Band minimum with anisotropic spin–orbit coupling, in a square lattice with plane group p4gm

A spin-½ particle in the infinite plane has H = p² + 0.3 p₁σy − 0.15 p₂σx + V, where p₁ and p₂ are the components of −i∇ along ∇x and across it (on the side of ∇y), and

V = −C₁ + 0.6 C₂
C₁ = cos x cos y
C₂ = sin 2x sin y − sin x sin 2y

Lengths are in units of a/2π and energies of (2πħ/a)²/2m, for a square of side a. Reciprocal vectors G = (h, j) have integer entries, and |G|² = h² + j². Bound its least energy E₁ over all Bloch vectors.

Bounds are rounded outwards (lower ones down, upper ones up), and squared distances are rounded up. Percentages come from the printed numbers.

Term by term V ≥ −(1×1 + 0.6×2) = −2.2, and subdividing the cell proves V ≥ v = −1.01. First bound E₀, the least energy of p² + V, whose eigenfunction is positive and so fully symmetric.

function | t = p² | mean square
f₁ = 1 | 0 | 1
f₂ = cos x cos y | 2 | 1/4
f₃ = cos 2x + cos 2y | 4 | 1
f₄ = sin 2x sin y − sin x sin 2y | 5 | 1/2
f₅ = cos 2x cos 2y | 8 | 1/4
f₆ = sin 3x sin 2y − sin 2x sin 3y | 13 | 1/2

C₁f₁ = f₂
C₂f₁ = f₄
Vf₁ = −f₂ + 0.6 f₄
C₁f₂ = (1/4) f₁ + (1/4) f₃ + (1/4) f₅
C₂f₂ = −(1/4) f₄ + (1/4) f₆
Vf₂ = −0.25 f₁ − 0.25 f₃ − 0.15 f₄ − 0.25 f₅ + 0.15 f₆

Orthogonal to f₁ and f₂, p² + V ≥ t + v ≥ 4 − 1.01 = 2.99. So E = −0.156 is a lower bound if the Schur complement of p² + V − E on f₁ and f₂ is nonnegative. Each other function lowers that by at most the product of its couplings over t + v − E, which leaves [[a, b], [b, c]], with
a = 0.156 − 0.18/4.146 ≥ 0.1125
c = 0.539 − 0.0625/3.146 − 0.01125/4.146 − 0.015625/7.146 − 0.01125/12.146 ≥ 0.5133
|b| = |−0.25 + 0.045/4.146| ≤ 0.2392
As a > 0 and ac ≥ b², E₀ ≥ −0.156. From above, f₁ + u f₂ has energy (−0.5 u + 0.5 u²)/(1 + 0.25 u²), and u = 0.47 gives E₀ ≤ −0.118. More functions give −0.14587 ≤ E₀ ≤ −0.14586.

Without V the least energy is min [p² − 0.3 |p|] = −0.0225, so E₁ ≥ −1.0325. Multiplying the minimizing spinor plane wave by that eigenfunction gives E₁ ≤ E₀ − 0.0225 ≤ −0.1683. Completing squares, H = (p₁ + 0.15σy)² + (p₂ − 0.075σx)² − 0.028125 + V. A gauge field, even a matrix one, can't bring the kinetic energy below that of the spinor's modulus, so this diamagnetic inequality gives E₁ ≥ E₀ − 0.028125 ≥ −0.1740. Or give a share s of p² to the spin terms and the rest to V, and add the two parts' least energies. These rows include the best of s = 0.1, 0.2, …, 0.9:

s | spin part ≥ | lattice part ≥ | E₁ ≥
0.1 | −0.2250 | −0.1599 | −0.3849
0.3 | −0.0750 | −0.1974 | −0.2724
0.5 | −0.0450 | −0.2563 | −0.3013

V's symmetries that keep the two axes, with the spin turned to match, and time reversal leave 1/4 of the zone, a quadrilateral with corners Γ = (0, 0), X = (1/2, 0), X′ = (0, 1/2) and M = (1/2, 1/2). Keep 138 spinor waves, and use H ≥ p² − 0.3 |p| − 1.01 on the rest, with |p| ≥ |G| − max |k|, in a Schur complement at energy 0.5, to get a lower matrix. Cut the domain into cells, and let μ be the lower matrix's least eigenvalue at k, which is at most the lowest band there. For any point c, μ − |k − c|² is concave in k, so its least value at the corners bounds the whole cell. With rounded entries, eight triangles give E₁ ≥ −0.1704:

corners | μ there | c | squared distance to c | least difference
Γ, X′, (1/4, 1/4) | −0.1491, −0.0010, −0.1130 | (0.08, 0.1) | 0.0164, 0.1664, 0.0514 | −0.1674
Γ, (1/8, 0), (1/8, 1/8) | −0.1491, −0.1685, −0.1585 | (0.12, 0.02) | 0.0148, 0.0005, 0.0111 | −0.1696
(1/8, 0), (3/16, 1/16), (1/8, 1/8) | −0.1685, −0.1650, −0.1585 | (0.14, 0.02) | 0.0007, 0.0041, 0.0113 | −0.1698
(1/8, 0), (1/4, 0), (3/16, 1/16) | −0.1685, −0.1603, −0.1650 | (0.15, 0) | 0.0007, 0.0100, 0.0054 | −0.1704
(1/8, 1/8), (1/4, 0), (1/4, 1/4) | −0.1585, −0.1603, −0.1130 | (0.19, 0.06) | 0.0085, 0.0072, 0.0397 | −0.1675
(1/4, 0), X, (1/4, 1/4) | −0.1603, −0.0623, −0.1130 | (0.25, 0.03) | 0.0009, 0.0634, 0.0484 | −0.1614
(1/4, 1/4), X′, M | −0.1130, −0.0010, 0.1004 | (0.24, 0.26) | 0.0002, 0.1152, 0.1252 | −0.1162
(1/4, 1/4), X, M | −0.1130, −0.0623, 0.1004 | (0.32, 0.18) | 0.0098, 0.0648, 0.1348 | −0.1271

Ritz's value at about (0.150, 0), found by the bisection below, gives E₁ ≤ −0.169011. The slack is the distance to the best upper bound, as a share of E₀ − E₁ ≈ 0.0232. Now bisect the worst cell repeatedly, each half keeping its parent's bound if that is better. Here the corner values and distances aren't rounded.

method | E₁ ≥ | slack | time
diamagnetic | −0.1740 | 22% | –
sharing, s = 0.3 | −0.2724 | 446% | –
two triangles | −0.1833 | 62% | 35 ms
eight triangles | −0.16935 | 1.5% | 0.3 s
30 triangles | −0.169013 | 0.0086% | 0.96 s

So −0.169013 ≤ E₁ ≤ −0.169011. At Γ the band is at least −0.1491, so the minimum isn't there. The spin terms gain between 1.02 and 1.03 times what they do without V. At other couplings:

spin–orbit terms times | E₀ − E₁ | without V | a near-best k
0.5 | [0.0057, 0.0058] | 0.0056 | (0.08, 0)
1 | [0.0231, 0.0232] | 0.0225 | (0.15, 0)
1.5 | [0.0521, 0.0522] | 0.0506 | (0.23, 0)